6 particles with the image-screened repulsion 1/r − 1/√(r² + 1) in a periodic 2D cell

6 identical classical particles lie in a periodic cell of area 6, which is a square. They and their images interact by v(r) = 1/r − 1/√(r² + 1). Enclose e₀, the least value of the energy per particle e.

Bounds, including those on the frustration, are rounded outwards (lower ones down, upper ones up). Gaps come from the printed bounds.

The edges are 2.449, 2.449, and the wave exp(2πik·x) with indices (n₁ n₂) has k² = q/6, where q = n₁² + n₂². Take Ewald's split v = s + w with s = ∫ exp(−τr²) (1 − exp(−τ)) dτ/√(πτ) over τ > π, and let a hat denote the Fourier transform. Then e = b + ½ Σ s(r) + ½ Σ m ŵ(k). The first sum is over a particle's partners and images, averaged over particles, and the second over k ≠ 0, with m = |Σ exp(2πik·x)|²/36. The constant is b = [ŵ(0) − w(0)]/2 = 1.64042. Both sums are nonnegative, so e₀ ≥ 1.6404.

A Bravais lattice fits if its reciprocal basis has integer indices with determinant ±6. The best found are:
basis | q | first three r (partners) | ½ Σ s | ½ Σ m ŵ | e, at most
(1 2) (2 −2) | 5, 8 | 0.913 (2), 1.155 (2), 1.225 (2) | 0.02865 | 0.02656 | 1.6957
(2 0) (1 3) | 4, 10 | 0.816 (2), 1.291 (4), 1.633 (2) | 0.05077 | 0.04617 | 1.7374
(2 0) (0 3) | 4, 9 | 0.816 (2), 1.225 (2), 1.472 (4) | 0.0509 | 0.0463 | 1.7377
(1 1) (3 −3) | 2, 18 | 0.577 (2), 1.155 (2), 1.732 (4) | 0.256 | 0.217 | 2.114
The best of 304 numerical descents is lower by 0.0018. Its fractional coordinates are about (0 0), (0.26 0.74), (0.33 0.33), (0.59 0.07), (0.67 0.67), (0.93 0.41). A particle's nearest partners average 1 at 0.91, 2 at 1.01 and 2 at 1.15, and its verified energy gives e₀ ≤ 1.6939.

Following Delsarte and Yudin, move a function g(x) = Σ g_k cos(2πk·x)/6 from the first sum to the second. Both stay nonnegative if g lies below s summed over images and g_k ≥ −ŵ(k), and the bound rises by [g₀ − g(0)]/2. Linear programs find g, and Taylor bounds on boxes prove the inequality. Gaps are relative to the 0.0535 between b and the upper bound. Unused waves have g_k = 0, so their ½ Σ m ŵ is dropped, which is listed for the best trial on the same scale. The relaxed (dual) optimum can give an unused wave an impossible m ≤ −0.002, and the first with k² < 5.5 is named.
q up to | waves | lower bound | gap | dropped | violated | seconds
2 | 8 | 1.6618 | 60% | 47% | m(2 0) = −0.13 | 0.09
4 | 12 | 1.6637 | 56% | 47% | m(3 1) = −0.030 | 0.1
5 | 20 | 1.6807 | 25% | 9.3% | m(3 1) = −0.031 | 0.04
13 | 44 | 1.6887 | 9.7% | under 0.1% | m(4 1) = −0.11 | 0.2
20 | 68 | 1.6893 | 8.6% | under 0.1% | – | 0.2
29 | 96 | 1.6893 | 8.6% | under 0.1% | – | 0.07
So 1.6893 ≤ e₀ ≤ 1.6939.

Some waves of the best certificate, with m averaged over those related by symmetry (uncertified; 0 means zero within the solvers' tolerance):
indices | number | q | k | ŵ | ŵ + g_k | m, relaxed | m, trial
(1 0) | 4 | 1 | 0.408 | 0.568 | 0.576 | 0 | 0
(1 1) | 4 | 2 | 0.577 | 0.214 | 0.196 | 0 | 0.0027
(2 0) | 4 | 4 | 0.816 | 0.0444 | 0.0156 | 0 | 0
(2 1) | 8 | 5 | 0.913 | 0.0219 | 0 | 0.22 | 0.23
(2 2) | 4 | 8 | 1.155 | 0.00304 | 0 | 0.59 | 0.49
(3 0) | 4 | 9 | 1.225 | 0.00162 | 0 | 0.58 | 0.61
(3 1) | 8 | 10 | 1.291 | 0.000873 | 0.00018 | 0 | 0
(3 2) | 8 | 13 | 1.472 | 0.000143 | 0.0048 | 0 | 0
(4 0) | 4 | 16 | 1.633 | 2.45×10⁻⁵ | 0 | 0.31 | 0
(4 1) | 8 | 17 | 1.683 | 1.37×10⁻⁵ | 0.0017 | 0 | 0.16
Over all waves, and from unrounded values, the trial's ½ Σ (ŵ + g_k) m is 47% of the gap, with 24% from (4 1), and its pairs' s − g is the rest.

The infinite triangular crystal has e = 1.6778. This cell provably frustrates it, by between 0.011 and 0.017 per particle.